The size of the ground state of a spiked oscillator, from energies alone

In the continuum in three dimensions, H = −∇² + V(r) (ħ = 1, mass ½), with V(r) = r² + 1/r⁶. Without its wavefunction, bound the ground state's kinetic energy ⟨T⟩, ⟨r²⟩, ⟨1/r⟩, the probability P of r < 1.2, and the polarizability α, defined by the second-order shift −½αF² under a potential Fz. Each gap is relative to the middle of its interval.

Bounds are rounded outwards (lower ones down, upper ones up), and the least transition energy Δ is rounded down. Gaps and other percentages come from the printed numbers.

Validated node counts give 4.659939 < E < 4.65994 for the ground state, and put the lowest p level above 5.60746. So every dipole transition costs at least Δ = 0.94752. The Thomas–Reiche–Kuhn sum Σ(Eₙ − E)|⟨n|z|0⟩|² = 1 then gives ⟨r²⟩ ≤ 3/Δ ≤ 3.1662 and ⟨T⟩ ≥ 3Δ/4 ≥ 0.71064 (Bertlmann–Martin).

For any f, the ground-state energy E(δ) of H + δf is concave in δ, with slope ⟨f⟩ at 0. So ⟨f⟩ lies between (E(δ) − E)/δ and (E − E(−δ))/δ, which need only lower bounds on E(±δ) and the upper bound on E. A numerical wavefunction was used to choose the size of δ, but any δ gives valid bounds.

For f = T, which changes the mass:
δ | E(δ) above | lower | E(−δ) above | upper | gap
0.1 | 4.80379 | 1.438 | 4.50881 | 1.512 | 5.0%
0.02 | 4.689258 | 1.465 | 4.630331 | 1.481 | 1.1%
0.004 | 4.665826 | 1.4715 | 4.654041 | 1.4748 | 0.22%

For f = r²:
δ | E(δ) above | lower | E(−δ) above | upper | gap
0.05 | 4.796571 | 2.732 | 4.520668 | 2.786 | 2.0%
0.01 | 4.687471 | 2.753 | 4.632302 | 2.764 | 0.40%
0.002 | 4.665454 | 2.7570 | 4.654421 | 2.7595 | 0.091%

For f = 1/r:
δ | E(δ) above | lower | E(−δ) above | upper | gap
0.2 | 4.795547 | 0.6780 | 4.523728 | 0.6811 | 0.46%
0.04 | 4.687109 | 0.67922 | 4.632745 | 0.67988 | 0.097%
0.008 | 4.665375 | 0.67937 | 4.654503 | 0.67963 | 0.038%

For P, f is 1 inside r = 1.2 and 0 outside:
δ | E(δ) above | lower | E(−δ) above | upper | gap
1 | 4.8396 | 0.179 | 4.4497 | 0.211 | 16%
0.2 | 4.698165 | 0.1911 | 4.620496 | 0.1973 | 3.2%
0.04 | 4.667681 | 0.1935 | 4.652149 | 0.1948 | 0.67%

From ⟨T⟩ ≤ 1.4748, Heisenberg's inequality gives ⟨r²⟩ ≥ 2.25/⟨T⟩ ≥ 1.5256, and its Coulomb version gives ⟨1/r⟩ ≤ √⟨T⟩ ≤ 1.2145. The first is exact for a Gaussian and the second for an exponential. At the uncertified true values, ⟨T⟩ ≈ 1.4731, ⟨r²⟩ ≈ 2.7584 and ⟨1/r⟩ ≈ 0.67955, these two inequalities miss by 45% and 79%, while the sum rule misses ⟨r²⟩ by 15% and ⟨T⟩ by 52%.

Altogether 2.757 ≤ ⟨r²⟩ ≤ 2.7595. Since α = 2Σ|⟨n|z|0⟩|²/(Eₙ − E), Cauchy–Schwarz with the sum rule gives α ≥ ⟨r²⟩²/4.5 ≥ 1.68 (Kirkwood), and replacing each denominator by Δ gives α ≤ 2⟨r²⟩/(3Δ) ≤ 1.95.

The same steps for other parameters, each with its own small δ:
- V = r² + 0.1/r⁶ has Δ = 1.2683 and 0.9512 ≤ ⟨T⟩ ≤ 1.487, so 1.513 ≤ ⟨r²⟩ ≤ 2.366, which miss the uncertified 2.1944 by 31% and 7.8%. Concavity gives ⟨r²⟩ ≥ 2.192, so 1.06 ≤ α ≤ 1.25.
- V = r² + 10/r⁶ has Δ = 0.64457 and 0.4834 ≤ ⟨T⟩ ≤ 1.462, so 1.538 ≤ ⟨r²⟩ ≤ 4.655, which miss the uncertified 3.7727 by 59% and 23%. Concavity gives ⟨r²⟩ ≥ 3.770, so 3.15 ≤ α ≤ 4.82.
- V = r² + 100/r⁶ has Δ = 0.40795 and 0.3059 ≤ ⟨T⟩ ≤ 1.448, so 1.553 ≤ ⟨r²⟩ ≤ 7.354, which miss the uncertified 5.5870 by 72% and 32%. Concavity gives ⟨r²⟩ ≥ 5.585, so 6.93 ≤ α ≤ 12.1.